Effective mass along ∇z from the ground state's density, in a hexagonal lattice with space group P622

In the infinite continuum, H = −∇² + (∇²√ρ)/√ρ has ground state √ρ, where

ρ = 1 + 0.1 C₁ − 0.3 C₂ − 0.2 C₃
C₁ = cos x + cos y + cos(x − y)
C₂ = cos z
C₃ = [cos(3x − 2y) − cos(3x − y) − cos(2x − 3y) + cos(2x + y) + cos(x − 3y) − cos(x + 2y)] sin z

The coordinates are the phases of the reciprocal basis vectors, in which ∇² = ∂x² + ∂x∂y + ∂y² + 1.5∂z². For small k along ∇z the lowest band is φ|k|². Bound φ = m/m*, which is also a mean-field condensate's superfluid fraction at this density.

Bounds and percentage ranges are rounded outwards (lower limits down, upper ones up). Percentages come from the printed numbers.

For periodic u, the state √ρ exp(iκ(z + u)) has energy κ²J, where J = ⟨ρ|∇(z + u)|²⟩ is a mean over the cell. The best u is exact to order κ², so φ = min J/1.5. Subdividing the cell proves 0.1 ≤ ρ ≤ 1.78, so φ ≥ 0.1. By Cauchy–Schwarz, any conserved current also gives a lower bound. A uniform one gives φ ≥ 1/⟨1/ρ⟩ ≥ 0.82, and straight streamlines (Leggett) the mean of each line's harmonic mean, φ ≥ 0.87. At fixed z, ρ averages to 1 − 0.3 cos z, so the best u(z) gives the harmonic mean of that, φ ≤ 0.954.

Any u has a residual r = ∇·ρ∇(z + u), and correcting it would lower J by exactly ⟨r (−∇·ρ∇)⁻¹ r⟩. Replacing ρ there by its extremes puts the minimum between J − R/0.1 and J − R/1.78, where R = ⟨r (−∇²)⁻¹ r⟩. These 16 waves are needed, with −∇²f = tf:

wave | t | mean square
f₁ = sin z | 1.5 | 1/2
f₂ = [cos(3x − 2y) − cos(3x − y) − cos(2x − 3y) + cos(2x + y) + cos(x − 3y) − cos(x + 2y)] cos z | 8.5 | 3/2
f₃ = [cos x + cos y + cos(x − y)] sin z | 2.5 | 3/4
f₄ = sin 2z | 6 | 1/2
f₅ = cos(3x − 2y) − cos(3x − y) − cos(2x − 3y) + cos(2x + y) + cos(x − 3y) − cos(x + 2y) | 7 | 3
f₆ = [cos x + cos y + cos(x − y)] sin 2z | 7 | 3/4
f₇ = [cos(2x − y) + cos(x − 2y) + cos(x + y)] sin 2z | 9 | 3/4
f₈ = [cos(3x − 2y) − cos(3x − y) − cos(2x − 3y) + cos(2x + y) + cos(x − 3y) − cos(x + 2y)] cos 2z | 13 | 3/2
f₉ = [cos(3x − 2y) + cos(3x − y) + cos(2x − 3y) + cos(2x + y) + cos(x − 3y) + cos(x + 2y)] sin 2z | 13 | 3/2
f₁₀ = [cos(4x − 3y) − cos(4x − y) − cos(3x − 4y) + cos(3x + y) + cos(x − 4y) − cos(x + 3y)] cos z | 14.5 | 3/2
f₁₁ = [cos(4x − 2y) + cos(2x − 4y) + cos(2x + 2y)] sin 2z | 18 | 3/4
f₁₂ = [cos 4x + cos 4y + cos(4x − 4y)] sin 2z | 22 | 3/4
f₁₃ = [cos(5x − 4y) + cos(5x − y) + cos(4x − 5y) + cos(4x + y) + cos(x − 5y) + cos(x + 4y)] sin 2z | 27 | 3/2
f₁₄ = [cos 5x + cos 5y + cos(5x − 5y)] sin 2z | 31 | 3/4
f₁₅ = [cos(6x − 3y) + cos(3x − 6y) + cos(3x + 3y)] sin 2z | 33 | 3/4
f₁₆ = [cos(6x − 4y) + cos(6x − 2y) + cos(4x − 6y) + cos(4x + 2y) + cos(2x − 6y) + cos(2x + 4y)] sin 2z | 34 | 3/2

∇z·∇C₁ = 0, ∇z·∇C₂ = −1.5 f₁ and ∇z·∇C₃ = 1.5 f₂. So u = 0 has r = 0.45 f₁ − 0.3 f₂ and R = 0.45²×(1/2)/1.5 + 0.3²×(3/2)/8.5 ≈ 0.08338, giving 0.444 ≤ φ ≤ 0.969, which gains nothing from below. Next vary u in f₁ and f₂.

−∇·(C₁∇f₁) = (3/2) f₃
−∇·(C₂∇f₁) = (3/2) f₄
−∇·(C₃∇f₁) = −(3/2) f₈
−∇·(C₁∇f₂) = −4 f₂ + (11/2) f₁₀
−∇·(C₂∇f₂) = (7/2) f₅ + 5 f₈
−∇·(C₃∇f₂) = (9/2) f₄ − (7/4) f₆ − (9/4) f₇ + (13/4) f₉ − (9/2) f₁₁ − (11/2) f₁₂ + (27/4) f₁₃ − (31/4) f₁₄ − (33/4) f₁₅ + (17/4) f₁₆

With coefficients c₁ and c₂, J = 1.5 − 0.45 c₁ + 0.9 c₂ + 0.75 c₁² + 12.15 c₂². Near its minimum, u = 0.3 f₁ − 0.04 f₂ has J ≈ 1.4159 and
r = 0.024 f₂ − 0.045 f₃ + 0.099 f₄ − 0.042 f₅ + 0.014 f₆ + 0.018 f₇ − 0.15 f₈ − 0.026 f₉ + 0.022 f₁₀ + 0.036 f₁₁ + 0.044 f₁₂ − 0.054 f₁₃ + 0.062 f₁₄ + 0.066 f₁₅ − 0.034 f₁₆.
Then R ≈ 0.00558 (its largest parts being 47% from f₈, 15% from f₄ and 14% from f₅), so 0.906 ≤ φ ≤ 0.942. The best u has the symmetry of ∇z·∇ρ, and all such waves up to a cutoff give:

symmetrized waves in u | J/1.5 ≤ | φ ≥ | φ ≤ | width/(1 − φ) | time
9 with t ≤ 8.5 | 0.943 | 0.920 | 0.942 | 36% | 5 ms
20 with t ≤ 14.5 | 0.9404 | 0.9345 | 0.9401 | 9.3% | 1 ms
45 with t ≤ 26.5 | 0.9402 | 0.9368 | 0.9400 | 5.3% | 1 ms
101 with t ≤ 44.5 | 0.93969 | 0.93924 | 0.93966 | 0.70% | 6 ms
224 with t ≤ 76.5 | 0.939627 | 0.939557 | 0.939623 | 0.11% | 9 ms
447 with t ≤ 122.5 | 0.939616 | 0.939604 | 0.939616 | 0.020% | 25 ms

So 1.064264 ≤ m*/m ≤ 1.064279. Second order in ρ − 1 gives 1 − 0.08338/1.5, which is provably too high, by 7.9% to 8.0% of 1 − φ. Along ∇x, φ lies in [0.9620, 0.9635], so that direction is lighter.

Changing the modulation gives:

ρ | second order | certified φ
1 + 0.05 C₁ − 0.15 C₂ − 0.1 C₃ | 0.9861 | [0.9858, 0.9859]
1 − 0.05 C₁ + 0.15 C₂ + 0.1 C₃ | 0.9861 | [0.9859, 0.9860]
1 − 0.3 C₂ − 0.2 C₃ | 0.9444 | [0.9410, 0.9411]
1 + 0.1 C₁ − 0.2 C₃ | 0.9894 | [0.9882, 0.9883]
1 + 0.1 C₁ − 0.3 C₂ | 0.9550 | [0.9534, 0.9535]